Closing an energy window from both sides: 10 electrons in 8 orbitals of the singlet O[C]F with its C–F bond stretched to 2.75 Å

The singlet CHFO (SMILES O[C]F), with its C–F bond stretched from 1.35 to 2.75 Å. It lies in the xy plane. Bond lengths in Å: O–C 1.26; O–H 0.98. We keep 10 electrons in 8 localized RHF/cc-pVDZ orbitals, and freeze the other 14. Filled in the mean field: 1 = p(F), 2 = σ(O–H), 3 = pz(F), 4 = πz(O–C), 5 = s(C). Empty: 6 = πz*(O–C), 7 = σ*(O–H), 8 = p(C).

H = Σ h_pq E_pq + ½ Σ (pq|rs)(E_pq E_rs − δ_qr E_ps), where E_pq = a_p†a_q + b_p†b_q, and a and b annihilate up and down electrons. Our bounds are for this finite model, defined by these rounded integrals, with h_pq = h_qp, (pq|rs) = (qp|rs) = (rs|pq) and all others zero. Repulsion integrals under 8 were replaced by their mean field. All energies are in millihartree.
h11 = −3621, h22 = −4416, h33 = −3656, h44 = −3993, h55 = −3459, h66 = −3370, h77 = −2995, h88 = −3440, h12 = −10, h15 = −31, h17 = 33, h18 = −104, h25 = 14, h27 = −431, h28 = −85, h34 = −4, h36 = −29, h46 = −160, h57 = −3, h58 = 106, h78 = −19
(11|11) = 709, (11|22) = 184, (11|33) = 706, (11|44) = 184, (11|55) = 233, (11|66) = 220, (11|77) = 179, (11|88) = 303, (22|22) = 839, (22|33) = 162, (22|44) = 615, (22|55) = 282, (22|66) = 386, (22|77) = 681, (22|88) = 343, (33|33) = 871, (33|44) = 159, (33|55) = 192, (33|66) = 184, (33|77) = 162, (33|88) = 264, (44|44) = 684, (44|55) = 344, (44|66) = 461, (44|77) = 494, (44|88) = 389, (55|55) = 663, (55|66) = 550, (55|77) = 241, (55|88) = 533, (66|66) = 577, (66|77) = 320, (66|88) = 499, (77|77) = 671, (77|88) = 289, (88|88) = 538
(13|13) = 37, (15|15) = 9, (18|18) = 92, (24|24) = 46, (26|26) = 12, (27|27) = 161, (28|28) = 25, (45|45) = 12, (46|46) = 101, (47|47) = 18, (56|56) = 94, (58|58) = 90, (68|68) = 25
(11|17) = −11, (11|18) = 164, (11|28) = −10, (11|36) = 21, (11|46) = −17, (11|58) = −32, (22|12) = −24, (22|18) = −52, (22|27) = 100, (22|28) = 89, (22|46) = 133, (22|57) = −11, (22|78) = 31, (33|17) = −11, (33|18) = 179, (33|36) = 29, (33|46) = −12, (33|58) = −29, (44|18) = −65, (44|27) = 143, (44|28) = 43, (44|36) = −9, (44|46) = 124, (44|58) = 8, (44|78) = 32, (55|12) = 14, (55|18) = −100, (55|27) = 34, (55|28) = −41, (55|36) = −11, (55|46) = −91, (55|57) = 26, (66|12) = 9, (66|18) = −92, (66|27) = 67, (66|28) = −19, (66|36) = −12, (66|46) = −50, (66|57) = 17, (66|78) = 9, (77|12) = −21, (77|17) = 11, (77|18) = −37, (77|28) = 67, (77|46) = 100, (77|57) = −14, (77|78) = 13, (88|12) = 11, (88|18) = −73, (88|27) = 50, (88|28) = −32, (88|46) = −51, (88|57) = 16, (88|58) = −8
(12|46) = −9, (13|38) = 13, (15|58) = −28, (17|27) = −8, (18|27) = −13, (18|36) = 11, (18|46) = 13, (24|26) = 22, (24|47) = 23, (24|67) = 13, (25|58) = −13, (26|47) = 12, (27|28) = 17, (27|46) = 51, (27|78) = 28, (28|46) = 36, (28|78) = 8, (45|56) = −31, (46|57) = −8, (46|78) = 14, (47|67) = 9

We want a narrow window on the energy E of the lowest singlet. Is the lower bound or the trial state more at fault? The variational 2-RDM (two-electron reduced density matrix) lower bound, or bootstrap, is a semidefinite program. Its unknowns are the one- and two-body moments (expectation values), and it minimizes ⟨H⟩ under conditions that the true state meets. The moments that it finds, the minimizer, need not be those of any state. They can be taken real, and averaged over spin rotations and the changes of orbitals' signs that leave H unchanged. We start with the sum rules ⟨N⟩ = 10, ⟨E_pq N⟩ = 10⟨E_pq⟩ and ⟨S²⟩ = 0, and with ⟨O†O⟩ ≥ 0 for every O that removes two electrons (the P condition), adds two (Q) or moves one (G). At each step we try further conditions, going on to larger ones, up to a limit, if none gains much. We shortlist them by their results, and from that list keep the cheapest that gains at least half as much as the best. We then try some larger trial states, and take the smallest that would gain more than that condition did. As if full CI were out of reach, we allow at most 999 coefficients.

For orbital 1, say, α1 = a1†a1, β1 = b1†b1, α1′ = 1 − α1, n1 = E11, m1 = 2 − n1, S1 is its spin, and z1, s1 and d1 project on zero, single and double occupation. A configuration lists the number of electrons in each orbital. The upper bound comes from a cheap configuration-interaction (CI) trial state, here CI in the configurations 22222000, 20222020, 22220200, 22220002, 02222002 and 22202200, at −22538.146. Its main configurations, with their weights rounded down, are 22222000 95.4%, 22220200 1.3%, 22220002 1.2%, 02222002 0.80%, 22202200 0.61%, 20222020 0.55%. We start from the minimizer's likeliest configuration, and add others, now and later, in order of their gains in perturbation theory. Numbers are computed in floating point unless they are called proved. Proved bounds are rounded outwards. Unproved energies and gains can be off by 1 in their last digit, as we round them so that they add up. Working uses the printed numbers, an expectation value given without working uses the unrounded moments, and a 0 may be a small number rounded.

Step 1. P, Q and G give −22571.752, which leaves a gap of 33.606. We show a few of the moments, rounded, in units of 10⁻⁴. We mostly pick ones that differ a lot from the trial state's, or that a test below depends on.
moment | meaning | trial state | minimizer
m1 | holes in p(F) | 161 | 1504
n8 | electrons in p(C) | 404 | 1777
z5 | s(C) empty | 257 | 306
m1n8 | holes in p(F) times electrons in p(C) | 322 | 2210
S1·S5 | spin correlation of p(F) and s(C) | 0 | −52
S1·S8 | spin correlation of p(F) and p(C) | 0 | −483
E81 | an electron from p(F) to p(C) | 0 | −2403
Against the trial state, the minimizer changes the terms of H that move no electrons by +76.45. Among the others, it saves most on moving an electron from p(F) to p(C) (−36.94), then a pair from p(F) to p(C) (−15.60).
With K = n6 + n7 + n8 electrons excited, ⟨K(K − 1)⟩/⟨K⟩ would be 1 for double excitations alone. It is 1.00 in the trial state and 1.59 in the minimizer, whose excitations come in larger bunches.

Erdahl's T1 condition is ⟨O†O + OO†⟩ ≥ 0 for any sum O of products of three annihilators. The three-body terms cancel. T2 is like T1, but for products of a creator followed by two annihilators. The negative eigenvalues of the whole T1 matrix, over spin orbitals, add up to −3124 in those units, with most weight on products of the orbitals 568 (15%), 247 (8%), 158 (7%) and 267 (5%). Those of T2 add up to −19024, led by 1†56 (3%), 4†56 (2%), 8†56 (2%) and 5†58 (2%).

To find the numbered tests, we scan thousands of simple inequalities at the minimizer, and pick a few that it breaks, favouring short ones with a large estimated gain.

(1) An odd number of electrons in p(F), pz(F), s(C) and p(C) leaves a net spin. With Y = m1 + m3 + m5 − n8 − 1 and T = S1 + S3 + S5 + S8, Y + 2Tz is odd, so its square is at least 1, and averaging over rotations gives 3Y² + 4T² ≥ 3.
⟨Y²⟩ = ⟨1 − m1 − m3 − m5 + 3 n8 + 2 z1 + 2 z3 + 2 z5 + 2 d8 + 2 m1m3 + 2 m1m5 − 2 m1n8 + 2 m3m5 − 2 m3n8 − 2 m5n8⟩ = 10000 − 1504 − 158 − 665 + 3(1777) + 2(371) + 2(0) + 2(306) + 2(544) + 2(43) + 2(198) − 2(2210) + 2(106) − 2(132) − 2(953) = 9550
⟨T²⟩ = ⟨¾ s1 + ¾ s3 + ¾ s5 + ¾ s8 + 2 S1·S3 + 2 S1·S5 + 2 S1·S8 + 2 S3·S5 + 2 S3·S8 + 2 S5·S8⟩ = ¾(763) + ¾(157) + ¾(53) + ¾(689) + 2(−2) + 2(−52) + 2(−483) + 2(−22) + 2(−32) + 2(31) = 126.5
⟨3Y² + 4T² − 3⟩ = 3(9550) + 4(126.5) − 30000 = −844, which is impossible. The trial state gives 0.

(2) W = S1·S5 − S5·S6 vanishes unless s(C) has an unpaired electron. If only orbital 1 has one too, W ≥ −¾, and if only 6 has, W ≥ −¼. If both have, W is 0 in the quartet and ±½√3 in the doublets. So, rounding down, W ≥ −⅞ s5.
⟨⅞ s5 + S1·S5 − S5·S6⟩ = ⅞(53) + (−52) − 45 ≈ −51, which is impossible. The trial state gives 0.

T2′ extends T2 by letting each of its two squares add its own single annihilators, on any of the same orbitals, to O. Braces limit O to some orbitals. Three sets in braces give the orbitals for each of O's three factors. Doublet or quartet limits O to that spin. We can ask that a few orbitals have a positive reduced density matrix, with only the electron numbers and spins that the other orbitals can complete. Its higher moments are new unknowns, shared with any other condition on those orbitals.
A condition's cost is its number of Lagrange multipliers: one for an equation or inequality, and r(r + 1)/2 for each spin block with r rows, which makes 6304 for P, Q and G. Its least eigenvalue is that of its matrix at the current minimizer, in the moments' units, with a row for each distinct product of operators. Its gain is the rise in the bound when we add it and solve again. A density matrix has a row for each allowed state. Higher moments are chosen to make the least eigenvalue as large as possible, even where kept conditions share them.
To search for good orbitals for a type of condition, we estimate the gains of many choices, solve with up to three of the most promising, and list the best. Other candidates may just take the orbitals of a numbered test. In all we solve with 10 conditions, and list 7.
condition | cost | least eigenvalue | gain
(1) alone | 1 | – | 0.411
(2) alone | 1 | – | 0.380
T2′ on {5,6} | 81 | −50 | 0.235
density matrix of {1,5,6} | 105 | −6.8 | 1.039
density matrix of {4,5,8} | 105 | −8.8 | 0.814
density matrices of {1,5,8}, {4,5,6} and {4,5,8} | 315 | −8.8 | 1.921
doublet T1 on {5,8}{1,4,5,6}{1,4,6,8} | 528 | −126 | 2.051
We keep the density matrix of {1,5,6}, and the gap falls to 32.567.

We can also lower the upper bound. The trial state has 6 coefficients, one for each spin-adapted configuration, and we try some with more.
trial state | coefficients | fall in energy
the same CI with 21212110, 21212101, 12222001 and 12212101 added | 13 | 9.699
CI with a fixed number of electrons in each group of orbitals (2 in {1,8}, 2 in {2,7}, 2 in {3}, 2 in {4}, 2 in {5,6}) | 37 | −7.996
multireference CISD (up to two electrons moved from 22222000 or 22220200) | 228 | 15.935
CI with at most two singly occupied orbitals | 476 | 9.679
We move to the same CI with 21212110, 21212101, 12222001 and 12212101 added, at −22547.845, and the gap falls to 22.868.

Step 2.
moment | meaning | trial state | minimizer
m1 | holes in p(F) | 531 | 1469
n8 | electrons in p(C) | 743 | 1793
z5 | s(C) empty | 229 | 308
m4m5 | holes in πz(O–C) times holes in s(C) | 0 | 350
E81 | an electron from p(F) to p(C) | −1560 | −2370
⟨K(K − 1)⟩/⟨K⟩ is 1.55, against 0.86 in the trial state.

The negative eigenvalues of T1 add up to −2486, led by 568 (15%), 247 (11%), 158 (6%) and 267 (5%). Those of T2 add up to −16237, led by 5†46 (3%), 8†27 (2%), 4†58 (2%) and 5†58 (2%).

(3) This tests the amplitude for moving a pair from s(C) to πz*(O–C) with the T2 operators u = b5†a4a6, v = b4†a5a6 and w = b6†a4a5, writing (u,v) for ⟨u†v + vu†⟩.
(u,u) = ⟨α4β5′α6 + α4′β5α6′⟩ = ⟨½ m4 − ¼ m4m5 − ¼ m4n6 + ¼ m5n6 + ⅓ S4·S5 + ⅓ S4·S6 + ⅓ S5·S6⟩ = ½(335) − ¼(350) − ¼(569) + ¼(924) + ⅓(−11) + ⅓(−74) + ⅓(7) ≈ 143
(v,v) = ⟨β4′α5α6 + β4α5′α6′⟩ = ⟨½ m5 − ¼ m4m5 + ¼ m4n6 − ¼ m5n6 + ⅓ S4·S5 + ⅓ S4·S6 + ⅓ S5·S6⟩ = ½(673) − ¼(350) + ¼(569) − ¼(924) + ⅓(−11) + ⅓(−74) + ⅓(7) ≈ 134
(w,w) = ⟨α4α5β6′ + α4′α5′β6⟩ = ⟨1 − ½ m4 − ½ m5 − ½ n6 + ¼ m4m5 + ¼ m4n6 + ¼ m5n6 + ⅓ S4·S5 + ⅓ S4·S6 + ⅓ S5·S6⟩ = 10000 − ½(335) − ½(673) − ½(726) + ¼(350) + ¼(569) + ¼(924) + ⅓(−11) + ⅓(−74) + ⅓(7) ≈ 9568
(u,v) = ⟨−a5†b5†b4a4⟩ = ⟨−½ E54²⟩ = −½(193) = −96.5
(u,w) = ⟨−a6†b6†b5a5⟩ = ⟨−½ E65²⟩ = −½(−2602) = 1301
(v,w) = ⟨a6†b6†b4a4⟩ = ⟨½ E64²⟩ = ½(−1831) = −915.5
For O = 6u − 2v − w, (O,O) = 36(143) + 4(134) + 9568 − 24(−96.5) − 12(1301) + 4(−915.5) = −1706, which is impossible. The trial state gives 1038.

(4) The spin of p(C) can couple to s(C) only while that holds one electron, and S5·S8 is −¾ in a singlet and ¼ in a triplet. So S5·S8 ≤ ¼ s5.
⟨¼ s5 − S5·S8⟩ = ¼(57) − 29 = −14.75, which is impossible. The trial state gives 0.

We solve with 10 conditions, and list 7.
condition | cost | least eigenvalue | gain
(4) for every choice of orbitals | 56 | – | 0.041
density matrix of {4,5,6} | 105 | −4.7 | 0.535
T2 on {5,8}†{7,8}{2,5,7} | 308 | −38 | 0.269
(3) for every choice of orbitals | 336 | – | 0.184
density matrices of {1,5,8}, {2,7,8}, {4,5,6} and {4,5,8} | 420 | −6.9 | 3.011
doublet T1 on {5,8}{1,4,5,6}{1,4,6,8} | 528 | −90 | 1.202
T2′ on {4,5,8} | 606 | −79 | 0.284
We keep the density matrices of {1,5,8}, {2,7,8}, {4,5,6} and {4,5,8}, and the gap falls to 19.857.

trial state | coefficients | fall in energy
the same CI with 11222011 and 22212100 added | 16 | 1.267
the same CI with 11222011, 22212100, 12221002, 12122101, 12222010, 02220202, 21202201 and 02212102 added | 23 | 3.357
multireference CISD (up to two electrons moved from 22222000 or 12222001) | 262 | 6.696
CISDTQ (up to four electrons moved from 22222000) | 901 | 10.365
We move to the same CI with 11222011, 22212100, 12221002, 12122101, 12222010, 02220202, 21202201 and 02212102 added, at −22551.202, and the gap falls to 16.500.

Step 3.
moment | meaning | trial state | minimizer
m1 | holes in p(F) | 707 | 1438
n8 | electrons in p(C) | 921 | 1736
m2m5 | holes in σ(O–H) times holes in s(C) | 0 | 244
m5n8 | holes in s(C) times electrons in p(C) | 422 | 802
E81 | an electron from p(F) to p(C) | −1800 | −2361
Against the trial state, the minimizer changes the terms of H that move no electrons by +49.41. Among the others, it saves most on moving an electron from p(F) to p(C) (−21.57).
⟨K(K − 1)⟩/⟨K⟩ is 1.33, against 0.84 in the trial state.

The negative eigenvalues of T1 add up to −2023, led by 568 (15%), 247 (10%), 127 (6%) and 267 (5%). Those of T2 add up to −11836, led by 5†27 (3%), 5†26 (2%), 6†47 (2%) and 6†27 (2%).

(5) An odd number of electrons in s(C), πz*(O–C) and p(C) leaves a net spin. With Y = m5 − n6 − n8 + 1 and T = S5 − S6 + S8, Y + 2Tz is odd, so 3Y² + 4T² ≥ 3.
⟨Y²⟩ = ⟨1 + 3 m5 − n6 − n8 + 2 z5 + 2 d6 + 2 d8 − 2 m5n6 − 2 m5n8 + 2 n6n8⟩ = 10000 + 3(651) − 731 − 1736 + 2(303) + 2(274) + 2(512) − 2(851) − 2(802) + 2(372) = 9102
⟨T²⟩ = ⟨¾ s5 + ¾ s6 + ¾ s8 − 2 S5·S6 + 2 S5·S8 − 2 S6·S8⟩ = ¾(45) + ¾(182) + ¾(711) − 2(6) + 2(−3) − 2(64) = 557.5
⟨3Y² + 4T² − 3⟩ = 3(9102) + 4(557.5) − 30000 = −464, which is impossible. The trial state gives 238. Mixing in 464/702 ≈ 66% of the trial state would repair it, so alone it can close at most that much of the gap.

(6) This tests the amplitude for moving an electron from s(C) to σ*(O–H) with the T2′ operators u = E52a7, v = E57a2 and w = m1a2.
(u,u) = ⟨m2 − ½ m2m5 − ½ m2n7 + ½ m5n7 − 2 S2·S5⟩ = −27, which is already impossible
(v,v) = ⟨m2 − ½ m2m5 − ½ m2n7 + ½ m5n7 − 2 S5·S7⟩ = 24
(w,w) = ⟨m1 + 2 z1⟩ = 2149
(u,v) = ⟨−½ m2 + ¼ m2m5 + ¼ m2n7 − ¼ m5n7 + S2·S5 − S2·S7 + S5·S7⟩ = 37
(u,w) = ⟨−½ E75m1⟩ = 168
(v,w) = ⟨E75m1⟩ = −337
For O = 5u − 4v − w, (O,O) = 25(−27) + 16(24) + 2149 − 40(37) − 10(168) + 8(−337) = −3998, which is impossible. The trial state gives 2192.

We solve with 13 conditions, and list 9.
condition | cost | least eigenvalue | gain
(5) alone | 1 | – | 0.102
(6) with any coefficients | 6 | −95 | 0.249
density matrix of {5,6,8} | 105 | −3.7 | 1.243
doublet T1 on {2,8}{4,6}{2,5,7} | 253 | −75 | 1.022
T2 on {5,8}†{2,5}{1,7,8} | 378 | −35 | 0.536
doublet T1 on {5,8}{1,4,5,6}{1,4,6,8} | 528 | −76 | 0.698
density matrix of {1,2,5,7} | 902 | −1.3 | 0.936
density matrix of {2,4,6,7} | 902 | −0.97 | 1.771
T1 on {2,7}{2,4,8}{1,4,5,6,7} | 1366 | −45 | 1.560
We keep the density matrix of {5,6,8}, and the gap falls to 15.257.

trial state | coefficients | fall in energy
the same CI with 02222011, 10222021, 12220201 and 00222022 added | 27 | 2.192
the same CI with 02222011, 10222021, 12220201, 00222022, 01222012, 20220220, 21202210 and 22211110 added | 32 | 3.158
multireference CISD (up to two electrons moved from 22222000 or 12222001) | 262 | 3.339
CISDTQ (up to four electrons moved from 22222000) | 901 | 7.008
We move to the same CI with 02222011, 10222021, 12220201 and 00222022 added, at −22553.394, and the gap falls to 13.065.

Step 4.
moment | meaning | trial state | minimizer
m1 | holes in p(F) | 1066 | 1516
n8 | electrons in p(C) | 1245 | 1743
z4 | πz(O–C) empty | 57 | 90
S4·S6 | spin correlation of πz(O–C) and πz*(O–C) | −45 | −70
E81 | an electron from p(F) to p(C) | −2285 | −2447
⟨K(K − 1)⟩/⟨K⟩ is 1.19, against 0.80 in the trial state.

The negative eigenvalues of T1 add up to −1514, led by 247 (14%), 568 (13%), 127 (8%) and 268 (5%). Those of T2 add up to −8889, led by 5†27 (3%), 6†47 (2%), 6†27 (2%) and 6†17 (2%).

(7) W = 5 S4·S6 − 3 S4·S7 vanishes unless πz(O–C) has an unpaired electron. If only orbital 6 has one too, W ≥ −15/4, and if only 7 has, W ≥ −¾. If both have, W is ½ in the quartet and −4 or 3 in the doublets. So W ≥ −4 s4.
⟨4 s4 + 5 S4·S6 − 3 S4·S7⟩ = 4(97) + 5(−70) − 3(25) = −37, which is impossible. The trial state gives 17.2.

We solve with 9 conditions, and list 6.
condition | cost | least eigenvalue | gain
density matrix of {2,5,7} | 105 | −1.4 | 0.158
density matrix of {4,6,7} | 105 | −1.0 | 0.271
density matrices of {1,2,5}, {2,5,7} and {2,5,8} | 315 | −3.1 | 0.271
T1 on {4,6}{2,5,7}{5,7,8} | 484 | −45 | 1.416
density matrix of {2,4,6,7} | 902 | −0.95 | 1.551
T2 on {1,2,5,7,8}†{7,8}{2,5,8} | 1865 | −41 | 0.675
We keep T1 on {4,6}{2,5,7}{5,7,8}, and the gap falls to 11.649.

trial state | coefficients | fall in energy
the same CI with 01222012 and 20220220 added | 29 | 0.589
the same CI with 01222012, 20220220, 11222020 and 21202210 added | 31 | 1.004
the same CI with 01222012, 20220220, 11222020, 21202210, 21222010, 20222002, 22211110 and 11212111 added | 40 | 1.772
CISD (up to two electrons moved from 22222000) | 136 | −0.994
We move to the same CI with 01222012, 20220220, 11222020, 21202210, 21222010, 20222002, 22211110 and 11212111 added, at −22555.166, and the gap falls to 9.877.

Step 5. The unit is now 10⁻⁵.
moment | meaning | trial state | minimizer
m3 | holes in pz(F) | 34 | 1832
z4 | πz(O–C) empty | 570 | 826
S3·S6 | spin correlation of pz(F) and πz*(O–C) | −26 | −1025
S4·S6 | spin correlation of πz(O–C) and πz*(O–C) | −462 | −587
E81 | an electron from p(F) to p(C) | −24020 | −23927
Against the trial state, the minimizer changes the terms of H that move no electrons by +30.18. Among the others, it saves most on moving an electron from p(F) to p(C) (−13.13).
⟨K(K − 1)⟩/⟨K⟩ is 1.22, against 0.80 in the trial state.

The negative eigenvalues of T1 add up to −12392, led by 127 (11%), 568 (8%), 178 (6%) and 158 (5%). Those of T2 add up to −83939, led by 6†17 (3%), 1†46 (2%), 5†27 (2%) and 1†26 (2%).

(8) This tests the amplitude for moving two electrons from σ(O–H) and πz*(O–C) to πz(O–C) and σ*(O–H) with the T2 operators u = b4†a4a6 and v = b2†a4a7.
(u,u) = ⟨α4β4′α6 + α4′β4α6′⟩ = ⟨½ m4 − z4 + ⅔ S4·S6⟩ = ½(2465) − 826 + ⅔(−587) ≈ 15.2
(v,v) = ⟨β2′α4α7 + β2α4′α7′⟩ = ⟨½ m4 − ¼ m2m4 + ¼ m2n7 − ¼ m4n7 + ⅓ S2·S4 + ⅓ S2·S7 + ⅓ S4·S7⟩ = ½(2465) − ¼(688) + ¼(3629) − ¼(2008) + ⅓(−165) + ⅓(−327) + ⅓(112) ≈ 1339
(u,v) = ⟨−a7†b4†b2a6⟩ = ⟨−⅓ E42E76 − ⅙ E72E46⟩ = −⅓(−1382) − ⅙(1098) ≈ 278
For O = 6u − v, (O,O) = 36(15.2) + 1339 − 12(278) ≈ −1450, which is impossible. The trial state gives 298.

We solve with 8 conditions, and list 5.
condition | cost | least eigenvalue | gain
(8) with any coefficients | 3 | −40 | 0.047
density matrices of {1,4,6}, {2,5,7} and {3,4,6} | 315 | −11 | 0.168
T2 on {2,4,5,7}†{2,4}{6,7} | 664 | −72 | 0.126
density matrix of {2,4,6,7} | 902 | −7.6 | 1.114
doublet T1 on {4,7}{1,2,5,6,8}{1,2,5,6,7,8} | 2145 | −346 | 0.411
We keep the density matrix of {2,4,6,7}, and the gap falls to 8.763.

trial state | coefficients | fall in energy
the same CI with 01212112 and 22200202 added | 43 | 0.376
the same CI with 01212112, 22200202, 20220022, 02202202, 22202020, 20202220, 02122102 and 21220210 added | 49 | 1.191
CI with no singly occupied orbital (DOCI) | 56 | −15.319
CISDT (up to three electrons moved from 22222000) | 466 | 0.342
We move to the same CI with 01212112, 22200202, 20220022, 02202202, 22202020, 20202220, 02122102 and 21220210 added, at −22556.357, and the gap falls to 7.572.

We stop here, at our limit of five steps.

These five additions cost 2016. Leaving out each addition in turn would lose 0.075, 2.318, 0.865, 0.979 and 1.114. For comparison, with the last trial state, P, Q and G would leave 7.936 with all of T1 at a cost of 15792, or 2.344 with all of T2′ at a cost of 164856.

For the conditions that we kept, the Lagrange multipliers write H as a constant plus terms with nonnegative expectation values (a sum-of-squares certificate, too long to print). Rounding them and the trial state, checking in exact arithmetic and rounding the result outwards proves −22563.930 ≤ E ≤ −22556.357.
Evaluating the certificate in the trial state shows where the remaining gap is, rounded so as to add up: 0.141 in P, 1.438 in Q, 3.490 in G, 0.040 in the density matrix of {1,5,6}, 0.932 in the density matrices of {1,5,8}, {2,7,8}, {4,5,6} and {4,5,8}, 0.230 in the density matrix of {5,6,8}, 0.740 in T1 on {4,6}{2,5,7}{5,7,8} and 0.561 in the density matrix of {2,4,6,7}. Full CI, which is affordable here, gives −22558.310, so 1.953 of the gap is the trial state's own error.